An electron in a plane with charges 2 and −3 at a separation of 0.4: a lower bound from the local energy, built term by term

An electron moves in the xz plane around two fixed point charges on the z axis: A, of charge 2, at z = −0.2, and B, of charge −3, at z = 0.2. Its distances are a from A and b from B. E is the ground-state energy. In atomic units, without the constant Coulomb energy between A and B,
  H = −∇²/2 + V, with V = 3/b − 2/a.
A large variational calculation gives E ≈ −1.03646 (computed), and the continuum starts at 0. The task is to prove a lower bound without a basis set.

The configurations are |a − b| ≤ 0.4 ≤ a + b. Let c = (a² + b² − 0.16)/(2ab), the cosine of the angle between the directions to A and B. The lowest state is unique and has no nodes, so it is a function of a and b. With Δ = ∇²,
  |∇a|² = 1, |∇b|² = 1, ∇a·∇b = c, Δa = 1/a, Δb = 1/b.

The local energy of φ = exp(−S) is
  W = Hφ/φ = V + ΔS/2 − |∇S|²/2.
For any state ψ of this form, integration by parts gives ⟨ψ|H − W|ψ⟩ = ∫|∇ψ − ψ∇φ/φ|²/2 ≥ 0, so E ≥ inf W (Barta's inequality). Here S must be finite inside the region. It may have cusps, but no kink across a line, which would add a delta function to W. W is concave in the coefficients of S, so optimizing them is a convex problem with one constraint for each configuration, and only a few constraints are active. Adding a multiple of f to S changes W at the rate Δf/2 − ∇S·∇f. It can raise the best bound by at most its coefficient times the sum of these rates, weighted by the active constraints' Lagrange multipliers. Limits are for ε → 0⁺. Where W diverges, the constraint is that its leading coefficient is not negative, and the rates are those of that coefficient. The rates use the printed coefficients. Multipliers and optimized values are only computed. The multipliers add up to 1, apart from those where W diverges, and negligible ones are left out. “Proved” means that W ≥ the bound, with its denominators cleared, was verified rigorously for all configurations by Bernstein subdivision. Proved bounds are rounded down, and the gaps and their percentages come from the bounds and E as printed.

Start with S = αa + βb, for which
  W = (α − 4)/(2a) + (β + 6)/(2b) − α²/2 − β²/2 − αβc.
With β = −1 and α = 4.1, E ≥ −4.9 is proved, which leaves a gap of 3.9 to the computed E.
At the optimum, the active constraints are:
  (1) a = 1/ε, b = 1/ε + 0.4 (far away, on the axis, on the side of A): W → −α²/2 − αβ − β²/2, multiplier 0.68
  (2) a = 0.0435, b = 0.3565 (between A and B, on the side of A): multiplier 0.32
Constraint (2) lies on a = 0.2 + 0.5ℓ, b = 0.2 − 0.5ℓ for some ℓ, where
  W = −(α − β)²/2 + 5(α − 4)/(2 + 5ℓ) + 5(β + 6)/(2 − 5ℓ).

Each new term comes from a scan of simple ones, with constants sized from the variational wave function. Every candidate in turn is added, with all the coefficients roughly optimized, and one is picked by how much of the gap it closes, with a penalty for a long Δf. The other candidates shown are sampled afterwards, favouring those that gain, but leaving out any that beat it or nearly tie. Pairs of the candidates shown are tried too, though some may be skipped. A pair is kept only if it looks clearly better than those tried that include the term picked and have no tiny coefficient. The search also tries dropping a term that it added earlier, or changing any constant in it. These tries are reported only when they are adopted.

Round 1. About 40 candidates are tried for a term γf, including these:
  f = b²/(0.2 + b²), Δf = −20(5b² − 1)/(1 + 5b²)³.
  f = a/(a + b), Δf = −4(a − b)/(25ab(a + b)³).
  f = ln(0.1 + a²), Δf = 40/(1 + 10a²)².
  f = a²/(1 + a), Δf = 4/(1 + a) − 5a/(1 + a)² + 2a²/(1 + a)³.
  f = a²/(0.5 + a²), Δf = −8(2a² − 1)/(1 + 2a²)³.
  f = a/(0.5 + b), Δf = 1/(a(0.5 + b)) − a/(b(0.5 + b)²) − 2c/(0.5 + b)² + 2a/(0.5 + b)³.
With all the coefficients optimized again:
  f | rates at (1), (2) | weighted sum | best γ | bound
  b²/(0.2 + b²) | 0, 7.6 | 2.4 | 1.0 | −2.6
  a/(a + b) | 0, 12 | 3.8 | 0.56 | −3.2
  ln(0.1 + a²) | 0, 15 | 4.8 | 0.28 | −3.9
  a²/(1 + a) | −3.1, 1.4 | −1.7 | −1.6 | −2.5
  a²/(0.5 + a²) | 0, 3.1 | 0.99 | 0.95 | −3.9
  a/(0.5 + b) | 0, 8.5 | 2.7 | 1.5 | −1.5
Keep a/(0.5 + b), so that S = αa + βb + γa/(0.5 + b).
With γ = 1.45, β = −0.7 and α = 2.45, E ≥ −1.54 is proved, which leaves a gap of 0.50.
At the optimum, the active constraints are:
  (1) a = 0.127, b = 0.437 (on the side of A): multiplier 0.83
  (2) a = 1/ε, b = 1/ε + 0.4 (far away, on the axis, on the side of A): W → −α²/2 − αβ − β²/2, multiplier 0.17

Round 2. About 40 candidates are tried for a term δf, including these:
  f = ln(0.5 + a²), Δf = 8/(1 + 2a²)².
  f = ln(0.6 − a + b), Δf = −1/(a(0.6 − a + b)) + 1/(b(0.6 − a + b)) + 2(c − 1)/(0.6 − a + b)².
  f = ln(2 + a² + b²), Δf = 416/(25(2 + a² + b²)²).
  f = ln(0.2 + a² + b²), Δf = 56/(1 + 5a² + 5b²)².
With all the coefficients optimized again:
  f | rates at (1), (2) | weighted sum | best δ | bound
  ln(0.5 + a²) | 2.0, 0 | 1.7 | 0.17 | −1.32
  ln(0.6 − a + b) | −0.66, 0 | −0.55 | −0.36 | −1.32
  ln(2 + a² + b²) | 0.98, 0 | 0.81 | 0.54 | −1.20
  ln(0.2 + a² + b²) | 2.8, 0 | 2.3 | 0.077 | −1.40
Keep ln(2 + a² + b²), so that S = αa + βb + γa/(0.5 + b) + δ ln(2 + a² + b²).
With δ = 0.54, γ = 1.7, β = −0.927 and α = 2.112, E ≥ −1.206 is proved, which leaves a gap of 0.17.
At the optimum, the active constraints are:
  (1) a = 0.63, b = 1.03 (on the axis, on the side of A): multiplier 0.42
  (2) a = 0.18, b = 0.35 (on the side of A): multiplier 0.41
  (3) a = 0.048, b = 0.448 (on the axis, on the side of A): multiplier 0.17

Round 3. About 40 candidates are tried for a term ηf, including these:
  f = ln(0.6 − a + b).
  f = ab/(a + b), Δf = −(8ab − 25a⁴ − 25a³b − 25ab³ − 25b⁴)/(25ab(a + b)³).
  f = ln(0.2 + a² + b²).
  f = a², Δf = 4. It makes ε²W → −2η² at a = 1/ε + 0.4, b = 1/ε, so η = 0.
  f = ln(0.1 + a²).
  f = (a − b)⁵, Δf = 5(a − b)⁴/a − 5(a − b)⁴/b + 40(1 − c)(a − b)³.
With all the coefficients optimized again:
  f | rates at (1), (2), (3) | weighted sum | best η | bound
  ln(0.6 − a + b) | −0.31, 3.8, −9.3 | −0.15 | −0.25 | −1.167
  ab/(a + b) | −0.91, −1.4, 4.6 | −0.17 | no gain (meaning under about 1% of what is left to gain)
  ln(0.2 + a² + b²) | −4.3, 7.2, −0.81 | 1.0 | 0.0071 | −1.199
  ln(0.1 + a²) | −5.2, −0.15, 16 | 0.47 | no gain
  (a − b)⁵ | 0.039, −0.12, 1.2 | 0.17 | 0.025 | −1.201
Keep ln(0.6 − a + b), so that S = αa + βb + γa/(0.5 + b) + δ ln(2 + a² + b²) + η ln(0.6 − a + b).
With η = −0.25, δ = 0.28, γ = 1.475, β = −0.594 and α = 2.112, E ≥ −1.172 is proved, which leaves a gap of 0.14.
At the optimum, the active constraints are:
  (1) a = 0.159, b = 0.471 (on the side of A): multiplier 0.55
  (2) a = 0.7, b = 1.1 (on the axis, on the side of A): multiplier 0.31
  (3) a = 0.205, b = 0.195 (between A and B, on the side of B): multiplier 0.09
  (4) a = 1/ε + 0.4, b = 1/ε (far away, on the axis, on the side of B): W → −α²/2 − αβ − β²/2, multiplier 0.05
  (5) a = ε, b = 0.4 + ε (at A): εW → α/2 + 5γ/9 − η/2 − 2, multiplier 2.1

Round 4. About 35 candidates are tried for a term ζf, including these:
  f = a/(a + b).
  f = (a − b)⁵.
  f = b²/(2 + b), Δf = 4/(2 + b) − 5b/(2 + b)² + 2b²/(2 + b)³.
  f = b²/(0.2 + b²).
With all the coefficients optimized again:
  f | rates at (1), (2), (3), (4), (5) | weighted sum | best ζ | bound
  a/(a + b) | −2.14, −0.278, −16.1, 0, 1.25 | −0.087 | no gain
  (a − b)⁵ | −0.253, 0.0332, 0.0000394, 0, 0.064 | 0.0055 | no gain
  b²/(2 + b) | 0.18, −0.95, 1.9, −1.5, 0 | −0.10 | −0.50 | −1.139
  b²/(0.2 + b²) | −1.49, −0.655, 13.5, 0, 0 | 0.19 | 0.038 | −1.164
Keep b²/(2 + b), so that S = αa + βb + γa/(0.5 + b) + δ ln(2 + a² + b²) + η ln(0.6 − a + b) + ζb²/(2 + b).
With ζ = −0.5, η = −0.55, δ = 0.176, γ = 1.18, β = −0.132 and α = 2.14, E ≥ −1.145 is proved, which leaves a gap of 0.11.
At the optimum, the active constraints are:
  (1) a = 0.24, b = 0.46 (on the side of A): multiplier 0.65
  (2) a = 0.6, b = 1 (on the axis, on the side of A): multiplier 0.26
  (3) a = 1/ε, b = 1/ε + 0.4 (far away, on the axis, on the side of A): W → −α²/2 − αβ − αζ − β²/2 − βζ − ζ²/2, multiplier 0.05
  (4) a = 0.245, b = 0.155 (between A and B, on the side of B): multiplier 0.04
  (5) a = ε, b = 0.4 + ε (at A): εW → α/2 + 5γ/9 − η/2 − 2, multiplier 3.2

Round 5. About 30 candidates are tried for a term κf, including these:
  f = ab/(a + b).
  f = ln(0.2 + a²), Δf = 20/(1 + 5a²)².
  f = ln(0.1 + a²).
  f = ln(0.2 + a² + b²).
  f = 1/(a + b), Δf = −1/(a(a + b)²) − 1/(b(a + b)²) + 4(1 + c)/(a + b)³.
  f = (a − b)⁵.
  f = a/(a + b).
With all the coefficients optimized again:
  f | rates at (1), (2), (3), (4), (5) | weighted sum | best κ | bound
  ab/(a + b) | −1.0, −0.90, −0.75, 0.59, 0.5 | 0.70 | 0.11 | −1.090
  ln(0.2 + a²) | −0.46, −3.8, 0, −7.3, 0 | −1.6 | −0.036 | −1.101
  ln(0.1 + a²) | −2.5, −5.2, 0, −14, 0 | −3.5 | −0.016 | −1.097
  ln(0.2 + a² + b²) | −0.057, −4.4, 0, 9.5, 0 | −0.80 | −0.067 | −1.105
  1/(a + b) | 11, 2.3, 0, −33, −3.1 | −3.5 | −0.0063 | −1.123
  (a − b)⁵ | −0.13, 0.043, 0, 0.024, 0.064 | 0.13 | 0.073 | −1.132
  a/(a + b) | −2.41, −0.357, 0, −20.4, 1.25 | 1.5 | 0.033 | −1.095
Keep ab/(a + b), so that S = αa + βb + γa/(0.5 + b) + δ ln(2 + a² + b²) + η ln(0.6 − a + b) + ζb²/(2 + b) + κab/(a + b).
With κ = 0.11, ζ = −0.8, η = −0.74, δ = 0.19, γ = 1.07, β = 0.14 and α = 1.966, E ≥ −1.093 is proved, which leaves a gap of 0.057.
At the optimum, the active constraints are:
  (1) a = 0.4, b = 0.725 (on the side of A): multiplier 0.56
  (2) a = 0.05, b = 0.39 (on the side of A): multiplier 0.21
  (3) a = 0.282, b = 0.572 (on the side of A): multiplier 0.19
  (4) a = 0.28, b = 0.12 (between A and B, on the side of B): multiplier 0.04

Round 6. About 25 candidates are tried for a term νf, including these:
  f = (a − b)⁴, Δf = 4(a − b)³/a − 4(a − b)³/b + 24(1 − c)(a − b)².
  f = b²/(0.5 + b²), Δf = −8(2b² − 1)/(1 + 2b²)³.
  f = a². It makes ε²W → −2ν² at a = 1/ε + 0.4, b = 1/ε, so ν = 0.
  f = (a − b)⁶, Δf = 6(a − b)⁵/a − 6(a − b)⁵/b + 60(1 − c)(a − b)⁴.
  f = ab/(1 + a + b), Δf = a/(b(1 + a + b)) + b/(a(1 + a + b)) + 2c/(1 + a + b) − a(3 + 2c)/(1 + a + b)² − b(3 + 2c)/(1 + a + b)² + 4ab(1 + c)/(1 + a + b)³.
Two more from the sample are left out, because their weighted sums of rates are unreliable.
With all the coefficients optimized again:
  f | rates at (1), (2), (3), (4) | weighted sum | best ν | bound
  (a − b)⁴ | 0.11, 1.1, 0.27, 0.32 | 0.36 | 0.064 | −1.075
  b²/(0.5 + b²) | −1.5, 2.6, −1.2, 7.1 | −0.24 | −0.081 | −1.080
  (a − b)⁶ | 0.029, 0.37, 0.054, 0.028 | 0.11 | 0.13 | −1.080
  ab/(1 + a + b) | −0.51, 1.3, −0.35, 1.1 | −0.035 | −0.50 | −1.079
Keep (a − b)⁴, so that S = αa + βb + γa/(0.5 + b) + δ ln(2 + a² + b²) + η ln(0.6 − a + b) + ζb²/(2 + b) + κab/(a + b) + ν(a − b)⁴.
With ν = 0.06, κ = 0.13, ζ = −0.85, η = −0.83, δ = 0.104, γ = 0.963, β = 0.257 and α = 1.989, E ≥ −1.077 is proved, which leaves a gap of 0.041.

In all, S = 1.989a + 0.257b + 0.963a/(0.5 + b) + 0.104 ln(2 + a² + b²) − 0.83 ln(0.6 − a + b) − 0.85b²/(2 + b) + 0.13ab/(a + b) + 0.06(a − b)⁴
gives E ≥ −1.077. The gap is 1.0% of the first one, and 3.9% of the binding energy. Optimized, all the terms give −1.075, and leaving out one that was added earlier would give:
  without a/(0.5 + b): −1.53
  without ln(2 + a² + b²): −1.093
  without ln(0.6 − a + b): −1.188
  without b²/(2 + b): −1.165
  without ab/(a + b): −1.133